Ground state of 7 logarithmic charges on the half-line x > 0 beside 1 fixed charge

7 classical unit charges move on the half-line x > 0, with the pair energy −ln|x − x′|. Each also has the energy U(x) = (1/2)x − ln|x|, from a uniform field and a charge 1 fixed at 0. Find the lowest energy E₀, and how close small clusters come to it from below.

Bounds are rounded outwards (lower ones down, upper ones up). Gaps come from the printed bounds.

With the order fixed, every term is convex, so the energy lies above its tangent plane and a stationary point is that sector's minimum. Following Stieltjes, let y = Π(x − x_i). The force on x_i from the other mobile charges is y″/(2y′), and must equal U′ = 1/2 − 1/x. So xy″ + (−x + 2)y′ vanishes at all 7 zeros of y, and is a multiple of y. The leading power fixes the factor as −7.

The operator acts as x ↦ −x + 2, x² ↦ −2x² + 6x, x³ ↦ −3x³ + 12x², x⁴ ↦ −4x⁴ + 20x³, x⁵ ↦ −5x⁵ + 30x⁴, x⁶ ↦ −6x⁶ + 42x⁵, x⁷ ↦ −7x⁷ + 56x⁶. Matching powers from the top, each coefficient is the one before times −56, −21, −10, −5, −12/5, −1, −2/7, so y is proportional to the Laguerre polynomial x⁷ − 56x⁶ + 1176x⁵ − 11760x⁴ + 58800x³ − 141120x² + 141120x − 40320, with zeros at 0.461, 1.564, 3.352, 5.916, 9.421, 14.194, 21.092.

The energy needs only symmetric functions. The discriminant Π(x_i − x_j)² is 2⁴²·3¹⁴·5⁸·7¹², while |y(0)| = 2⁷·3²·5·7 and Σx = 56. So
E₀ = 28 − 28 ln 2 − 9 ln 3 − 5 ln 5 − 7 ln 7,
which lies between −22.964193 and −22.964192.

Cluster bounds, for comparison. Averaging over all subsets of m charges, E is 42/(m(m − 1)) times the mean energy of a subset in the weaker field tU, with t = (m − 1)/6. The same equation gives a subset's minimum. The last column is the gap per pair, relative to the unit coupling.
m | t | polynomial | best positions | minimum | factor | lower bound | gap
2 | 1/6 | x² − 16x + 16 | 1.072, 14.928 | −1.75751 | 21 | −36.908 | 66%
3 | 1/3 | x³ − 24x² + 120x − 80 | 0.786, 5.865, 17.349 | −4.33382 | 7 | −30.337 | 35%
4 | 1/2 | x⁴ − 32x³ + 288x² − 768x + 384 | 0.645, 3.492, 9.073, 18.79 | −7.77249 | 7/2 | −27.204 | 20%
5 | 2/3 | x⁵ − 40x⁴ + 520x³ − 2600x² + 4550x − 1820 | 0.56, 2.465, 5.903, 11.291, 19.781 | −12.03804 | 21/10 | −25.280 | 11%
6 | 5/6 | … | 0.503, 1.908, 4.298, 7.847, 12.927, 20.517 | −17.10725 | 7/5 | −23.951 | 4.7%